Stability against breakup of charges (−1, +6, −3, −2) of masses (10, 2, 1.5, 1)

Four point charges move in continuous three-dimensional space, with H = Σ pᵢ²/2mᵢ + Σᵢ<ⱼ qᵢqⱼ/rᵢⱼ and ħ = 1. Particles 1 to 4 have charges −1, +6, −3, −2 and masses 10, 2, 1.5, 1. E is the bottom of the spectrum, at zero total momentum. Labels such as 12 name groups of particles. Is there a bound state, and by how much?

All bounds are rounded outwards (lower ones down, upper ones up). Percentages come from the printed numbers and, except the first trial function's, are rounded down.

By the HVZ theorem the continuum starts at the lowest breakup into two fragments. A trial energy proves binding only against lower bounds on those. A fragment with no attraction counts as 0, and a pair with attraction −g/r and ν = 1/mᵢ + 1/mⱼ has −g²/(2ν). Triples are bounded below by a verified local energy (Barta) or by their pairs. Upper bounds come from Gaussians or from their own breakups. Rounded outwards:
12: g = 6, ν = 0.6, energy −30
23: g = 18, ν = 7/6, energy [−138.858, −138.857]
24: g = 12, ν = 1.5, energy −48
123: [−152.625, −152.370], at least 9.7% below its pair 23
124: [−70.374, −70.207], at least 46% below its pair 24
234: [−155.184, −154.869], at least 11% below its pair 23

The breakups are:
fragments | their charges | energy
234 + 1 | +1, −1 | [−155.184, −154.869]
123 + 4 | +2, −2 | [−152.625, −152.370]
14 + 23 | −3, +3 | [−138.858, −138.857]
124 + 3 | +3, −3 | [−70.374, −70.207]
13 + 24 | −4, +4 | −48
12 + 34 | +5, −5 | −30
134 + 2 | −6, +6 | 0
The lowest is 234 + 1. If the lowest breakup has oppositely charged fragments, their 1/r tail binds them. Here every breakup is of that type. So the system is bound whatever a trial function gives.

A first trial function is exp(−Σ aᵢⱼrᵢⱼ²), with a₁₂ = 7.4, a₂₃ = 66, a₂₄ = 3.6 and the rest zero. Its kinetic energy is (3/2)Σaν ≈ (3/2)(7.4 × 0.6 + 66 × 7/6 + 3.6 × 1.5) ≈ 130.3. Each ⟨1/r⟩ is √(8/(πΩ)), where Ω is the pair's resistance in a network of conductances aᵢⱼ: Ω₁₂ = 0.1351, Ω₁₃ = 0.1503, Ω₁₄ = 0.4129, Ω₂₃ = 0.01515, Ω₂₄ = 0.2778, Ω₃₄ = 0.2929. The potential energy is −6 × 4.342 + 3 × 4.116 + 2 × 2.483 − 18 × 12.96 − 12 × 3.028 + 6 × 2.949 ≈ −260.7. The total, about −130.4, is 16% short of −155.184.

Sums of such Gaussians, with every aᵢⱼ locally optimized as a random search adds terms, under a growing cap on their widths, give in ball arithmetic the upper bounds U. Margins are relative, and rounded down.
Gaussians | U | margin below −155.184 | below −154.869 (no proof) | seconds
1 | −134.1 | −13.6% | −13.5% | 0.03
3 | −153.4 | −1.15% | −0.949% | 0.09
8 | −159.3 | 2.65% | 2.86% | 0.3
20 | −161.056 | 3.78% | 3.99% | 1.0
60 | −161.474 | 4.05% | 4.26% | 2.8
200 | −161.512 | 4.07% | 4.28% | 10

U first passes −155.184 with eight Gaussians. The system is bound, by at least 6.32. A separate splitting of H into triples gives E ≥ −163.40, so the binding energy is at most 8.54.

In the last trial state (⟨1/r⟩ is rounded so as to raise the energy, and ⟨r⟩ is uncertified):
pairs | qᵢqⱼ | ⟨1/r⟩ | ⟨r⟩ | ⟨r⟩ of the pair alone
12 | −6 | 8.2902 | 0.188 | 0.150
13 | +3 | 6.8686 | 0.204 | –
14 | +2 | 3.6191 | 0.383 | –
23 | −18 | 15.025 | 0.101 | 0.0972
24 | −12 | 4.5808 | 0.347 | 0.188
34 | +6 | 4.0505 | 0.359 | –